Flux 0 or π in the extended Hubbard model on a chain with triangles, hexagons and four sites per cell

Spin-½ electrons move on an infinite one-dimensional lattice with sites A, B, C and D in each cell. Each cell's bonds, with the far end's cell offset in brackets, are of four types:
  α: A–B, B–A(1)
  β: A–D
  γ: C–D, D–C(1)
  δ: B–B(1)
Coordination numbers are 3 for A and D, 4 for B, and 2 for C.

  H = Σ_bonds [−t T_ij + V n_i n_j] + Σ_sites U d_i,

with T_ij = Σ_σ (c†_iσ c_jσ + h.c.), n_i = n_i↑ + n_i↓ and d_i = n_i↑ n_i↓. Here t = 1, V = 1.5 and U = 8. In a second model t has the opposite sign on B–A(1), in every cell. Which has the lower ground-state energy per site e, at n = 1/4, 1/2, 1, 5/4 and 3/2 electrons per site?

Bounds are rounded outwards (lower ones down, upper ones up), and a tiny safety margin can shift even round values. Gaps come from the printed numbers.

Only the product of signs around a ring matters. The mean diagonal element of the k-th power of the matrix −t_ij sums closed walks of k steps. For k = 2 to 5 it is 3, −1.5, 16 and −20 in the first model, and 3, 1.5, 16 and 20 in the second, so rings of three sites tell them apart.

Lower bounds come from Anderson's argument. In a symmetry-averaged state equivalent terms have equal means, so one cell of H − μ Σ n_i has the same mean as any cluster operator h with the same total coefficient for each type of term. That mean is at least the lowest level of h over all particle numbers, or the sum of these if several clusters share h. In the second model the symmetries may change signs of c, so within a type a hopping on a reversed bond counts with a minus sign. The coefficients are optimized on the sites B0 A1 B1 D1 (I) and A0 C0 D0 C1 (II), and then on B0 D0 A1 B1 C1 D1 C2, there with T_ij and S_i·S_j allowed on further pairs (S_i the spin at i), in 3 s a point. Sites are named by position, so B1 is site B of cell 1. Upper bounds are from matrix-product states of bond dimension up to 56. The gap between the two is given relative to the energy that the upper bound gains over uncorrelated sites, filled at random so as to minimize just the on-site terms.

For the first model at n = 1, with sites numbered from 1 as listed, the coefficients on four sites, at μ = 9.44, round to
  h on I = −2(T_12 + T_23)/2 − 0.13 T_24 − T_13 + 6.28 d_2 + 8(d_1 + d_3)/2 + 0.11 d_4 + 3(n_1 n_2 + n_2 n_3)/2 + 1.02 n_2 n_4 + 1.5 n_1 n_3 − 7.38 n_2 − 9.44(n_1 + n_3)/2 − 1.12 n_4.
  h on II = −0.87 T_13 − 2(T_23 + T_34)/2 + 1.72 d_1 + 8(d_2 + d_4)/2 + 7.89 d_3 + 0.48 n_1 n_3 + 3(n_2 n_3 + n_3 n_4)/2 − 2.06 n_1 − 9.44(n_2 + n_4)/2 − 8.32 n_3.
With 0, 1, 2, … electrons the lowest levels are about 0.00, −8.19, −13.33, −14.107, −14.107, −13.94, −11.74, −6.96, 0.59 on I; 0.00, −8.91, −13.44, −16.20, −17.797, −17.799, −17.46, −15.18, −8.11 on II. The proved minima give e ≥ [−14.1075 − 17.7989 + 9.44 × 4]/4 ≥ 1.463.

For the second, the coefficients on four sites, at μ = 8.25, round to
  h on I = T_12 − T_23 − 0.31 T_24 − T_13 + 8.16 d_2 + 4 d_1 + 4 d_3 − 0.22 d_4 + 1.5 n_1 n_2 + 1.5 n_2 n_3 + 0.84 n_2 n_4 + 1.5 n_1 n_3 − 7.73 n_2 − 4.12 n_1 − 4.13 n_3 − 0.68 n_4.
  h on II = −0.69 T_13 − 2(T_23 + T_34)/2 − 0.16 d_1 + 8(d_2 + d_4)/2 + 8.22 d_3 + 0.66 n_1 n_3 + 3(n_2 n_3 + n_3 n_4)/2 − 0.52 n_1 − 8.25(n_2 + n_4)/2 − 7.57 n_3.
The levels are about 0.00, −8.14, −11.77, −12.923, −12.922, −12.921, −11.12, −5.06, 3.98 on I; 0.00, −8.13, −11.93, −14.072, −14.076, −14.078, −13.25, −10.37, −1.98 on II. The proved minima give e ≥ [−12.9231 − 14.0776 + 8.25 × 4]/4 ≥ 1.499. A separate certificate, not shown, has less rounded coefficients, and its own minima over all particle numbers give 1.500.

The table's other lower bounds, including all those on 7 sites, come from separate certificates that are not shown. Unless stated otherwise, what follows uses the better lower bound in each row.
n | model | lower bound, 4 sites | lower bound, 7 sites | upper bound | uncorrelated sites | gap
1/4 | first | −0.751 | −0.709 | −0.569 | 0.141 | 20%
1/4 | second | −0.576 | −0.522 | −0.464 | 0.141 | 9.6%
1/2 | first | −0.900 | −0.757 | −0.539 | 0.563 | 20%
1/2 | second | −0.610 | −0.527 | −0.431 | 0.563 | 9.7%
1 | first | 1.463 | 1.555 | 1.768 | 2.250 | 44%
1 | second | 1.500 | 1.582 | 1.768 | 2.250 | 39%
5/4 | first | 4.130 | 4.240 | 4.446 | 5.516 | 19%
5/4 | second | 4.037 | 4.126 | 4.413 | 5.516 | 26%
3/2 | first | 7.594 | 7.639 | 7.760 | 9.063 | 9.3%
3/2 | second | 7.309 | 7.394 | 7.665 | 9.063 | 19%

The second energy minus the first lies, at
  n = 1/4: between −0.522 + 0.569 = 0.047 and −0.464 + 0.709 = 0.245, so the first model is lower.
  n = 1/2: between −0.527 + 0.539 = 0.012 and −0.431 + 0.757 = 0.326, so the first model is lower.
  n = 1: between 1.582 − 1.768 = −0.186 and 1.768 − 1.555 = 0.213, so these bounds do not decide. The trial energies agree as printed.
  n = 5/4: between 4.126 − 4.446 = −0.32 and 4.413 − 4.240 = 0.173, so these bounds do not decide. The trial energies differ by −0.033.
  n = 3/2: between 7.394 − 7.760 = −0.366 and 7.665 − 7.639 = 0.026, so these bounds do not decide. The trial energies differ by −0.095.
The 4-site bounds decide none of these.